Cutting a 12-site piece of the triangular lattice into fragments: lower bounds in the attractive Hubbard model

The sites, with one orbital each, lie on a triangular grid:

 1   2       3
   4   5   6   7
 8   9  10
  11  12

The 21 nearest-neighbour bonds are 1–2, 4–5–6–7, 8–9–10, 11–12, 1–4, 2–4, 2–5, 3–6, 3–7, 4–8, 4–9, 5–9, 5–10, 6–10, 8–11, 9–11, 9–12 and 10–12. The Hamiltonian is H = −t Σ hᵢⱼ + U Σ nᵢ↑nᵢ↓, where hᵢⱼ = Σσ (c†ᵢσ cⱼσ + h.c.) hops along a bond. Here t = 1 and U = −6, so energies are in units of t.

We bound E₀, the lowest energy of this finite lattice model with 11 electrons, using interacting pieces of at most four sites.

Bounds are rounded outwards (lower ones down, upper ones up, after a tiny safety margin that can shift even round values). Gaps and percentages come from the printed numbers.

From above, the best determinant found gives −37.327 and a Lanczos vector of spin 1/2 over 731,808 determinants gives E₀ ≤ −39.297, with a hopping energy of −14.1. For a lower bound, put xᵢ = nᵢ − 1 and qᵢ = xᵢ²/2. Since Σxᵢ = −1, the on-site terms equal −6Σqᵢ + 3, and any multiple μ(Σxᵢ + 1) can be subtracted. If H is cut into pieces, E₀ is at least the sum of their lowest eigenvalues, each taken over all electron numbers N and spins S (Anderson's bound).

Start with the bonds. Each term is shared equally among those of the 21 pieces that contain it. Here μ = −1.2, which leaves a constant of 4.2. Like pieces share a row.

piece | how many | N, S | energy ≥
−h₁₂ − 3q₁ − 2q₂ + 0.6x₁ + 0.4x₂ | 1 | 2, 0 | −3.636
−h₁₄ − 3q₁ − 1.2q₄ + 0.6x₁ + 0.24x₄ | 1 | 2, 0 | −3.384
−h₂₄ − 2q₂ − 1.2q₄ + 0.4x₂ + 0.24x₄ | 3 | 2, 0 | −2.967
−h₃₆ − 3q₃ − 1.5q₆ + 0.6x₃ + 0.3x₆ | 2 | 2, 0 | −3.475
−h₃₇ − 3(q₃ + q₇) + 0.6(x₃ + x₇) | 1 | 0, 0 | −4.201
−h₄₅ − 1.2(q₄ + q₅) + 0.24(x₄ + x₅) | 1 | 2, 0 | −2.689
−h₄₉ − 1.2q₄ − q₉ + 0.24x₄ + 0.2x₉ | 2 | 2, 0 | −2.625
−h₅₆ − 1.2q₅ − 1.5q₆ + 0.24x₅ + 0.3x₆ | 2 | 2, 0 | −2.788
−h₆,₁₀ − 1.5(q₆ + q₁₀) + 0.3(x₆ + x₁₀) | 1 | 2, 0 | −2.887
−h₈₉ − 2q₈ − q₉ + 0.4x₈ + 0.2x₉ | 3 | 2, 0 | −2.906
−h₈,₁₁ − 2(q₈ + q₁₁) + 0.4(x₈ + x₁₁) | 2 | 2, 0 | −3.237
−h₉,₁₀ − q₉ − 1.5q₁₀ + 0.2x₉ + 0.3x₁₀ | 1 | 2, 0 | −2.725
−h₁₀,₁₂ − 1.5q₁₀ − 2q₁₂ + 0.3x₁₀ + 0.4x₁₂ | 1 | 2, 0 | −3.064

So E₀ ≥ 4.2 − 3.636 − 3.384 − 3×2.967 − 2×3.475 − 4.201 − 2.689 − 2×2.625 − 2×2.788 − 2.887 − 3×2.906 − 2×3.237 − 2.725 − 3.064 = −60.255. The pieces' ground states disagree: ⟨q₃⟩ is 0.381 in {3, 6} but 0.500 in {3, 7} (the symmetry-averaged trial state has 0.422). Moving a little of a term to the piece where it contributes the higher energy raises the sum.

The next table tunes the shares, then adds a free-electron piece that spans the whole graph (its minimum is −Σ|one-electron levels|), and then lets overlapping pieces trade terms Sᵢ·Sⱼ, xᵢxⱼ and longer hops that cancel in the sum. Each entry has its own tuned μ.

pieces | how many | sites in each | equal | tuned | free piece | trades | gap/hopping energy | seconds
bonds | 21 | 2 | −60.15 | −59.35 | −48.91 | −48.91 | 68% | 3.4
connected triples | 42 | 3 | −51.06 | −47.16 | −45.61 | −45.40 | 43% | 17
triangles | 10 | 3 | −48.09 | −47.31 | −45.69 | −45.67 | 45% | 2.0
fused triangles (joined in pairs where they share a bond) | 10 | 3–4 | −45.28 | −43.69 | −43.68 | −43.51 | 30% | 3.2

For the fused triangles, the three steps remove 27%, 0.2% and 3% of the equal shares' gap.

Here is a whole certificate on the fused triangles, with the shares from the column “tuned” rounded. Here μ = 0.4, which leaves a constant of 2.6. One piece is left with no terms. A piece's slack is its mean in the trial state less its bound.

piece | copies | N, S | energy ≥ | slack
−(h₁₂ + h₁₄) − 0.6h₂₄ − 0.5(h₂₅ + h₄₅) − 6q₁ − 4.1q₂ − 1.8q₄ − 0.1q₅ − 0.4(x₁ + x₄) − 0.3x₂ + 0.1x₅ | 1 | 4, 0 | −7.864 | 0.592
−0.4h₂₄ − 0.5h₂₅ − 0.3h₄₅ − 0.2(h₄₉ + h₅₉) − 1.9q₂ − 1.5q₄ − 2q₅ + 0.2q₉ − 0.1(x₂ + x₄ + x₅) | 1 | 3, 1/2 | −3.429 | 0.506
−(h₃₆ + h₃₇ + h₆₇) − 6(q₃ + q₇) − 2.6q₆ − 0.4(x₃ + x₇) − 0.3x₆ | 1 | 4, 0 | −8.739 | 0.501
−0.2(h₄₅ + h₈₉) − 0.4h₄₈ − 0.3h₄₉ − 0.1h₅₉ − 2.1q₄ + 0.1q₅ − 0.9q₈ − 1.1q₉ − 0.1x₉ | 1 | 3, 1/2 | −2.629 | 0.430
−0.6(h₄₈ + h₈₉ + h₈,₁₁) − 0.5h₄₉ − 0.4h₉,₁₁ − 0.6q₄ − 4.9q₈ − 2.4q₉ − 0.9q₁₁ + 0.1x₄ − 0.4x₈ − 0.1(x₉ + x₁₁) | 1 | 4, 0 | −5.739 | 0.500
−(h₅₆ + h₆,₁₀) − 0.6(h₅₉ + h₉,₁₀) − 0.8h₅,₁₀ − 4.1q₅ − 3.4q₆ + 0.3q₉ − 3.9q₁₀ − 0.4x₅ − 0.1x₆ − 0.3x₁₀ | 1 | 4, 0 | −7.603 | 1.101
−0.1h₅₉ − 0.2(h₅,₁₀ + h₉,₁₀) − 0.3h₉,₁₂ − 0.4h₁₀,₁₂ + 0.1q₅ − 0.9q₉ − 1.8q₁₀ − 1.2q₁₂ − 0.1(x₉ + x₁₀ + x₁₂) | 1 | 4, 0 | −2.510 | 0.370
−0.2(h₈₉ + h₉,₁₂) − 0.4h₈,₁₁ − 0.3(h₉,₁₁ + h₁₁,₁₂) − 0.2q₈ − 1.3q₉ − 3.6q₁₁ − 0.2x₁₁ | 1 | 2, 0 | −3.237 | 0.314
−0.2h₉,₁₀ − 0.3h₉,₁₁ − 0.5h₉,₁₂ − 0.6h₁₀,₁₂ − 0.7h₁₁,₁₂ − 0.8q₉ − 0.3q₁₀ − 1.5q₁₁ − 4.8q₁₂ − 0.1(x₉ + x₁₁) − 0.3x₁₂ | 1 | 4, 0 | −4.858 | 0.396

So E₀ ≥ 2.6 − 7.864 − 3.429 − 8.739 − 2.629 − 5.739 − 7.603 − 2.510 − 3.237 − 4.858 = −44.008. The slacks add up to 4.710, which is this certificate's gap up to rounding, and 23% of that lies in the piece on {5, 6, 9, 10}. The best entry in the table of all the cuts gives −43.51 ≤ E₀ ≤ −39.297.